Binary alloy on the spinel cation lattice, with V₁, V₂, V₃, V₄, ε_A and ε_B

The infinite spinel cation lattice has sites (1,1,−3), (3,−1,−1) of type A and (0,0,0), (2,2,0), (2,0,2), (0,2,2) of type B, repeated with periods (4,4,0), (4,0,4) and (0,4,4), with metric R² = x² + y² + z². Each site has an occupation n = 0 or 1, and H = Σ V nᵢnⱼ, counting each pair once, with couplings labelled by symmetry class. A solute atom also costs ε_A on type A and ε_B on type B. A solute atom has n = 1, and a host atom n = 0.

class | R² | example | pairs per site
1 | 8 | (0,0,0) to (2,2,0), B–B | 2
2 | 11 | (−3,1,1) to (0,0,0), A–B | 4
3 | 12 | (−1,3,−1) to (−3,1,1), A–A | 2/3
4 | 24 | (0,0,0) to (4,−2,2), B–B | 4

Bound the least energy per site E₀ at each concentration θ from 0 to 1, for (V₁, V₂, V₃, V₄, ε_A, ε_B) = (20, 6, −13, 2, 18, 0), (12, 3, −11, −6, 0, 7) and (4, 1, 1, −2, 0, 0).

With spatial averages θ = ⟨n⟩ and P = ⟨nᵢnⱼ⟩, the energy per site is E = 2V₁P₁ + 4V₂P₂ + (2/3)V₃P₃ + 4V₄P₄ + (1/3)ε_A θ_A + (2/3)ε_B θ_B. An inequality that holds in every state of a small cluster can be averaged over all the cluster's symmetry images. That makes it a linear constraint on these moments in any configuration, periodic or not. Below, a, b, c, … are the values on a cluster's sites, in order, and brackets give the classes of their pairs. Coexisting domains of two structures attain the chord between their points (θ, E). Kanamori's method proves a chord to be E₀ by writing E minus the chord as a sum of nonnegative terms. Overall θ = (θ_A + 2θ_B)/3.

For (20, 6, −13, 2, 18, 0), E = 6θ_A + 40P₁ + 24P₂ − (26/3)P₃ + 8P₄. A search of periodic cells suggests these structures, with moments (θ_A, θ_B, P₁, P₂, P₃, P₄):
I: the pure host; (0, 0, 0, 0, 0, 0); θ = 0, E = 0
II: solute atoms on type A and host atoms on type B; (1, 0, 0, 0, 1, 0); θ = 1/3, E = −8/3
III: solute atoms only where x − y + z ≡ 3, 4, 5 mod 8 (6-site cell, space group R-3m); (1, 1/4, 0, 1/4, 1, 0); θ = 1/2, E = 10/3
IV: host atoms only where z ≡ 0 mod 4 (6-site cell, space group Imma); (1, 1/2, 1/6, 1/2, 1, 1/6); θ = 2/3, E = 52/3
V: host atoms only where x − y + z ≡ 4 mod 8 (6-site cell, space group R-3m); (1, 3/4, 1/2, 3/4, 1, 1/2); θ = 5/6, E = 118/3
VI: the pure solute; (1, 1, 1, 1, 1, 1); θ = 1, E = 208/3

On the pair a (−1,3,−1), b (−3,1,1) [types AA; in class 3], L₁ = ⟨a(1−b)⟩ = θ_A − P₃ ≥ 0.
Chord I–II is exact, as E + 8θ = (26/3)L₁ + (16/3)θ_B + 40P₁ + 24P₂ + 8P₄ ≥ 0.
On the triangle a (0,0,0), b (−3,1,1), c (0,2,2) [types BAB; ac in class 1; ab, bc in 2], the integer N = a+b+c has ⟨N⟩ = θ_A + 2θ_B and ⟨N²⟩ = θ_A + 2θ_B + 2P₁ + 4P₂, so (N−1)(N−2) ≥ 0 gives L₂ = 1 − θ_A − 2θ_B + P₁ + 2P₂ ≥ 0.
Chord II–III is exact, as E − (36θ − 44/3) = 6L₁ + 12L₂ + 28P₁ + (8/3)(1 − P₃) + 8P₄ ≥ 0.
On (0,0,0), (−3,1,1) [types BA; in class 2], L₃ = ⟨(1−a)(1−b)⟩ = 1 − θ_A − θ_B + P₂ ≥ 0.
On the tetrahedron a (−2,−2,0), b (0,0,0), c (2,0,2), d (0,2,2) [types BBBB; ab, bc, bd, cd in 1; ac, ad in 4], N = a+b+c+d has ⟨N⟩ = 4θ_B and ⟨N²⟩ = 4θ_B + 8P₁ + 4P₄, so (N−1)(N−2) ≥ 0 gives L₄ = 1 − 4θ_B + 4P₁ + 2P₄ ≥ 0.
On the regular tetrahedron a (0,0,0), b (2,2,0), c (2,0,2), d (0,2,2) [types BBBB; all pairs in class 1], N = a+b+c+d has ⟨N⟩ = 4θ_B and ⟨N²⟩ = 4θ_B + 12P₁, so (N−1)(N−2) ≥ 0 gives L₅ = 1 − 4θ_B + 6P₁ ≥ 0.
Chord III–IV is exact, as E − (84θ − 116/3) = 2L₁ + 24L₃ + 4L₄ + 4L₅ + (20/3)(1 − P₃) ≥ 0.
On the sites of L₄, N = a+b+c+d has ⟨N⟩ = 4θ_B and ⟨N²⟩ = 4θ_B + 8P₁ + 4P₄, so (N−2)(N−3) ≥ 0 gives L₆ = 3 − 8θ_B + 4P₁ + 2P₄ ≥ 0.
On the sites of L₅, N = a+b+c+d has ⟨N⟩ = 4θ_B and ⟨N²⟩ = 4θ_B + 12P₁, so (N−2)(N−3) ≥ 0 gives L₇ = 3 − 8θ_B + 6P₁ ≥ 0.
Chord IV–V is exact, as E − (132θ − 212/3) = 24L₃ + 4L₆ + 4L₇ + 14(1 − θ_A) + (26/3)(1 − P₃) ≥ 0.
On (0,0,0), (4,−2,2) [types BB; in class 4], L₈ = ⟨(1−a)(1−b)⟩ = 1 − 2θ_B + P₄ ≥ 0.
On (0,0,0), (2,2,0) [types BB; in class 1], L₉ = ⟨(1−a)(1−b)⟩ = 1 − 2θ_B + P₁ ≥ 0.
Chord V–VI is exact, as E − (180θ − 332/3) = 24L₃ + 8L₈ + 40L₉ + 30(1 − θ_A) + (26/3)(1 − P₃) ≥ 0.

The formation energies E − (208/3)θ are −232/9 (II), −94/3 (III), −260/9 (IV) and −166/9 (V). A linear program at fixed θ also bounds E₀, starting from the range that the one-site moments leave each term alone (Fréchet's inequalities). The table gives its bound at the θ of II, III, IV and V as larger clusters are admitted, and the worst gap there, relative to the 31/2 by which III beats a random arrangement with the same θ, which has E = 113/6.

θ | 1/3 | 1/2 | 2/3 | 5/6 | gap
each term alone (Fréchet) | −8/3 | −4/3 | 28/3 | 118/3 | 52%
plus L on ≤ 3 sites | −8/3 | 10/3 | 28/3 | 118/3 | 52%
plus L on ≤ 4 sites | −8/3 | 10/3 | 52/3 | 118/3 | 0

For (12, 3, −11, −6, 0, 7), E = (14/3)θ_B + 24P₁ + 12P₂ − (22/3)P₃ − 24P₄. The candidates are:
I: θ = 0, E = 0
II: θ = 1/3, E = −22/3
VII: solute atoms only at (2,4,−2), (3,−1,−1), (−1,3,−1), (0,0,0), (5,1,1), (1,5,1), (4,−2,2), (−1,−1,3), (3,3,3), (−2,2,4), (1,1,5), (5,5,5), with periods (8,0,0), (0,8,0), (0,0,8) (24-site cell, space group P4₁32); (1, 1/4, 0, 1/4, 1, 1/8); θ = 1/2, E = −37/6
VIII: host atoms only where 2x + y ≡ 0, 2 mod 8 (12-site cell, space group P4₃22); (1, 1/2, 1/6, 1/2, 1, 1/3); θ = 2/3, E = −3
IX: host atoms only at (4,2,−2), (0,0,0), (−2,4,2), (2,−2,4), with periods (8,0,0), (0,8,0), (0,0,8) (24-site cell, space group P4₃32); (1, 3/4, 1/2, 3/4, 1, 5/8); θ = 5/6, E = 13/6
VI: θ = 1, E = 28/3

On (0,0,0), (2,2,0), (4,−2,2) [types BBB; ab in 1; ac, bc in 4], (a+b−c)(a+b−c−1) ≥ 0 gives L₁₀ = θ_B + P₁ − 2P₄ ≥ 0.
Chord I–II is exact, as E + 22θ = (22/3)L₁ + 12L₁₀ + (22/3)θ_B + 12P₁ + 12P₂ ≥ 0.
Chord II–VII is exact, as E − (7θ − 29/3) = (11/3)L₁ + 6L₂ + 12L₁₀ + 6P₁ + (11/3)(1 − P₃) ≥ 0.
Chord VII–VIII is exact, as E − (19θ − 47/3) = (17/3)L₁ + 12L₃ + 2L₅ + 12L₁₀ + (5/3)(1 − P₃) ≥ 0.
Chord VIII–IX is exact, as E − (31θ − 71/3) = (5/3)L₁ + 12L₃ + 2L₇ + 12L₁₀ + (17/3)(1 − P₃) ≥ 0.
Chord IX–VI is exact, as E − (43θ − 101/3) = 12L₃ + 12L₉ + 12L₁₀ + (7/3)(1 − θ_A) + (22/3)(1 − P₃) ≥ 0.
The formation energies E − (28/3)θ are −94/9 (II), −65/6 (VII), −83/9 (VIII) and −101/18 (IX). At θ = 1/2 the linear program's bound, with Fréchet's inequalities always kept, drops from −37/6 to −55/6 without L₁₀. No other single L matters there.

For (4, 1, 1, −2, 0, 0), E = 8P₁ + 4P₂ + (2/3)P₃ − 8P₄. The candidates are:
I: θ = 0, E = 0
X: solute atoms only at (4,2,−2), (0,0,0), (−2,4,2), (2,−2,4), with periods (8,0,0), (0,8,0), (0,0,8) (24-site cell, space group P4₃32); (0, 1/4, 0, 0, 0, 1/8); θ = 1/6, E = −1
XI: solute atoms only where 2x + y ≡ 0, 2 mod 8 (12-site cell, space group P4₃22); (0, 1/2, 1/6, 0, 0, 1/3); θ = 1/3, E = −4/3
XII: solute atoms only at (−2,0,−2), (4,2,−2), (2,4,−2), (−2,−2,0), (0,0,0), (4,4,0), (4,−2,2), (2,0,2), (0,2,2), (2,−2,4), (−2,2,4), (0,4,4), with periods (8,0,0), (0,8,0), (0,0,8) (24-site cell, space group P4₁32); (0, 3/4, 1/2, 0, 0, 5/8); θ = 1/2, E = −1
XIII: host atoms on type A and solute atoms on type B; (0, 1, 1, 0, 0, 1); θ = 2/3, E = 0
XIV: host atoms only where x ≡ 3 mod 4 (6-site cell, space group F-43m); (1/2, 1, 1, 1/2, 0, 1); θ = 5/6, E = 2
VI: θ = 1, E = 14/3

Chord I–X is exact, as E + 6θ = 4L₁₀ + 2θ_A + 4P₁ + 4P₂ + (2/3)P₃ ≥ 0.
Chord X–XI is exact, as E − (−2θ − 2/3) = (2/3)L₅ + 4L₁₀ + (2/3)θ_A + 4P₂ + (2/3)P₃ ≥ 0.
On a (3,−1,−1), b (0,0,0), c (2,2,0), d (2,0,2), e (0,2,2) [types ABBBB], add these lines, whose means follow the arrows:
  −a → −θ_A
  −2(b + c + d + e) → −8θ_B
  bc + bd + be + cd + ce + de → 6P₁
  ab + ac + ad → 3P₂
Over 2⁵ states the least sum is −3, so L₁₁ = 3 − θ_A − 8θ_B + 6P₁ + 3P₂ ≥ 0.
Chord XI–XII is exact, as E − (2θ − 2) = 4L₁₀ + (2/3)L₁₁ + 2P₂ + (2/3)P₃ ≥ 0.
Chord XII–XIII is exact, as E − (6θ − 4) = 2L₂ + 2L₉ + 4L₁₀ + (2/3)P₃ ≥ 0.
Chord XIII–XIV is exact, as E − (12θ − 8) = 4L₃ + 4L₉ + 4L₁₀ + (2/3)P₃ ≥ 0.
On the sites of L₁, L₁₂ = ⟨(1−a)(1−b)⟩ = 1 − 2θ_A + P₃ ≥ 0.
Chord XIV–VI is exact, as E − (16θ − 34/3) = 4L₃ + (44/9)L₉ + (28/9)L₁₀ + (2/3)L₁₂ + (16/9)(1 − P₄) ≥ 0.
The formation energies E − (14/3)θ are −16/9 (X), −26/9 (XI), −10/3 (XII), −28/9 (XIII) and −17/9 (XIV). At θ = 1/2 the linear program's bound drops from −1 to −2 without L₁₀. No other single L matters there.

The searches whose results were kept took 0.7 s.